What does it cost to align the spins of Cm⁴⁶⁺?

Cm⁴⁶⁺ (tin-like curium) has 50 electrons and a fixed nucleus, with H = Σᵢ(−½∇ᵢ² − 96/rᵢ) + W (continuum, nonrelativistic, atomic units), where W sums 1/rᵢⱼ over 1225 pairs. Bound the lowest energy E(S) at total spin S = 0, 4, 7, 11, 15, 19, 20, 24 and 25, and compare it with the ground state's, E₀.

Bounds, including those on the percentage cost of full polarization, are rounded outwards (lower ones down, upper ones up). Gaps and percentages come from the printed numbers.

The Hartree–Fock determinant [Kr] 4d¹⁰ 4f⁴ ⁵I gives E₀ ≤ −27061. A multiplet of spin S or more has a component with 25 + S electrons up and 25 − S down, which fill levels separately. Without W, shell n holds n² of each at −4608/n²:

S | up, by shell | down, by shell | Σ 1/(2n²) | E(S) ≥
0 | 1 + 4 + 9 + 11 | 1 + 4 + 9 + 11 | 59/16 | −33984
4 | 1 + 4 + 9 + 15 | 1 + 4 + 9 + 7 | 59/16 | −33984
7 | 1 + 4 + 9 + 16 + 2 | 1 + 4 + 9 + 4 | 733/200 | −33777
11 | 1 + 4 + 9 + 16 + 6 | 1 + 4 + 9 | 181/50 | −33362
15 | 1 + 4 + 9 + 16 + 10 | 1 + 4 + 5 | 313/90 | −32052
19 | 1 + 4 + 9 + 16 + 14 | 1 + 4 + 1 | 1501/450 | −30741
20 | 1 + 4 + 9 + 16 + 15 | 1 + 4 | 33/10 | −30413
24 | 1 + 4 + 9 + 16 + 19 | 1 | 72/25 | −26543
25 | 1 + 4 + 9 + 16 + 20 | 0 | 12/5 | −22119

This already excludes S ≥ 24 for the ground state. Smearing the 50 electrons to Gaussians of width s lowers their repulsion, and their difference from a screening charge (charges q shaped like exp(−r²/a²)) has a positive Coulomb energy. Dropping that square gives Onsager's inequality W ≥ Σᵢu(rᵢ) − D, with u(r) = maxₛ[Σq erf(r/√(a² + s²))/r − 1/(√(2π)s)] and D = ΣΣqq′/√(π(a² + a′²)). That leaves independent electrons, whose lowest levels we add up. In −½∇² − 96/r + u with no condition on the spin, (q, a) = (1.6, 0.015), (5.3, 0.041), (15.3, 0.1), (27.6, 0.26) gives D ≤ 6312.03 and, per electron, the lower bounds 1s² −4142.38, 2s² −793.96, 2p⁶ −773.72, 3s² −260.15, 3p⁶ −250.01, 3d¹⁰ −230.69, 4s² −115.31, 4p⁶ −110.49, 4d¹⁰ −101.51, 4f⁴ −89.75, so E₀ ≥ −21109.92 − 6312.03 ≥ −27422.

Refitting the screening for each S, and taking a determinant of that spin, brackets each excitation energy:

S | determinant | E(S) ≤ | E(S) ≥ | E(S) − E₀
0 | [Kr] 4d¹⁰ 4f⁴ | −27060 | −27422 | 0 to 362
4 | [Kr] 4d⁸ 4f⁶ | −27038 | −27399 | 0 to 384
7 | [Kr] 4d⁵ 4f⁷ 5s 5p | −26956 | −27311 | 0 to 466
11 | [Ar] 3d¹⁰ 4s 4p³ 4d⁵ 4f⁷ 5s 5p³ 5d² | −26758 | −27099 | 0 to 664
15 | [Ar] 3d⁶ 4s 4p³ 4d⁵ 4f⁷ 5s 5p³ 5d⁵ 5f | −26049 | −26362 | 699 to 1373
19 | [Ne] 3s² 3p³ 3d⁵ 4s 4p³ 4d⁵ 4f⁷ 5s 5p³ 5d⁵ 5f⁵ | −25233 | −25515 | 1546 to 2189
20 | [Ne] 3s 3p³ 3d⁵ 4s 4p³ 4d⁵ 4f⁷ 5s 5p³ 5d⁵ 5f⁶ | −25011 | −25284 | 1777 to 2411
24 | 1s² 2s 2p³ 3s 3p³ 3d⁵ 4s 4p³ 4d⁵ 4f⁷ 5s 5p³ 5d⁵ 5f⁷ 5g³ | −21906 | −22114 | 4947 to 5516
25 | 1s 2s 2p³ 3s 3p³ 3d⁵ 4s 4p³ 4d⁵ 4f⁷ 5s 5p³ 5d⁵ 5f⁷ 5g⁴ | −17715 | −17887 | 9174 to 9707

Here are the certificates for four of these rows. For S = 11, (q, a) = (2, 0.016), (8.1, 0.051), (21.6, 0.14), (17.9, 0.35) and D ≤ 6055.79 (the unrounded sum of self-energies near 99.7, 513, 1330, 365 and cross terms near 342, 346, 115, 1325, 463, 1157). For S = 15, (q, a) = (2.2, 0.017), (8, 0.052), (20.3, 0.15), (19.4, 0.4) and D ≤ 5521.71 (the unrounded sum of self-energies near 114, 491, 1096, 375 and cross terms near 363, 334, 120, 1154, 434, 1040). For S = 20, (q, a) = (2.2, 0.017), (8, 0.053), (15.8, 0.15), (24, 0.41) and D ≤ 4982.21 (the unrounded sum of self-energies near 114, 482, 664, 560 and cross terms near 357, 260, 145, 897, 524, 980). For S = 25, (q, a) = (1.7, 0.024), (5.2, 0.066), (15.4, 0.16), (27.8, 0.4) and D ≤ 4077.08 (the unrounded sum of self-energies near 48.0, 163, 591, 771 and cross terms near 142, 183, 133, 522, 402, 1121). Lower bounds on the filled levels:

subshell | S = 11 | S = 15 | S = 20 | S = 25
1s | 1↑ 1↓ −4149.36 | 1↑ 1↓ −4171.83 | 1↑ 1↓ −4196.80 | 1↑ −4302.47
2s | 1↑ 1↓ −800.80 | 1↑ 1↓ −820.42 | 1↑ 1↓ −841.25 | 1↑ −893.68
2p | 3↑ 3↓ −780.75 | 3↑ 3↓ −801.09 | 3↑ 3↓ −822.86 | 3↑ −883.53
3s | 1↑ 1↓ −265.56 | 1↑ 1↓ −277.51 | 1↑ −290.95 | 1↑ −311.16
3p | 3↑ 3↓ −255.55 | 3↑ 3↓ −268.15 | 3↑ −282.28 | 3↑ −304.95
3d | 5↑ 5↓ −236.55 | 5↑ 1↓ −250.87 | 5↑ −266.60 | 5↑ −292.70
4s | 1↑ −119.23 | 1↑ −124.44 | 1↑ −130.48 | 1↑ −137.48
4p | 3↑ −114.47 | 3↑ −119.88 | 3↑ −126.18 | 3↑ −133.90
4d | 5↑ −105.64 | 5↑ −111.55 | 5↑ −118.46 | 5↑ −126.92
4f | 7↑ −94.09 | 7↑ −100.69 | 7↑ −108.70 | 7↑ −116.97
5s | 1↑ −66.49 | 1↑ −68.38 | 1↑ −70.66 | 1↑ −73.15
5p | 3↑ −64.15 | 3↑ −66.08 | 3↑ −68.44 | 3↑ −71.16
5d | 2↑ −59.89 | 5↑ −61.95 | 5↑ −64.46 | 5↑ −67.34
5f | empty | 1↑ −56.78 | 6↑ −59.48 | 7↑ −62.02
5g | empty | empty | empty | 4↑ −55.66

So E(11) ≥ −21042.93 − 6055.79 ≥ −27099, E(15) ≥ −20839.99 − 5521.71 ≥ −26362, E(20) ≥ −20301.43 − 4982.21 ≥ −25284 and E(25) ≥ −13808.93 − 4077.08 ≥ −17887. As −26362 > −27061, every ground state of Cm⁴⁶⁺ has S ≤ 14. S = 11 is not excluded: its determinant is 303 above the best one, but its gap is 341. Between neighbouring rows the bounds prove E(11) < E(15), E(15) < E(19), E(20) < E(24) and E(24) < E(25).

Each gap, split by evaluating the steps in the determinant, against its exchange energy X (uncertified):

S | gap | smearing loss | dropped square | the rest | X | gap/X
0 | 362 | 160 | 200 | 2 | 381 | 0.95
4 | 361 | 158 | 200 | 3 | 382 | 0.95
7 | 355 | 154 | 198 | 3 | 380 | 0.93
11 | 341 | 148 | 191 | 2 | 379 | 0.90
15 | 313 | 135 | 176 | 2 | 363 | 0.86
19 | 282 | 120 | 160 | 2 | 354 | 0.80
20 | 273 | 115 | 155 | 3 | 354 | 0.77
24 | 208 | 85 | 121 | 2 | 327 | 0.64
25 | 172 | 64 | 106 | 2 | 304 | 0.57

From S = 0 to 25 the antiparallel pairs, which no Fermi hole keeps apart, go from 625 to 0, and the smearing loss from 42% to 21% of X. Full polarization costs between 33.9% and 35.4% of the total binding energy.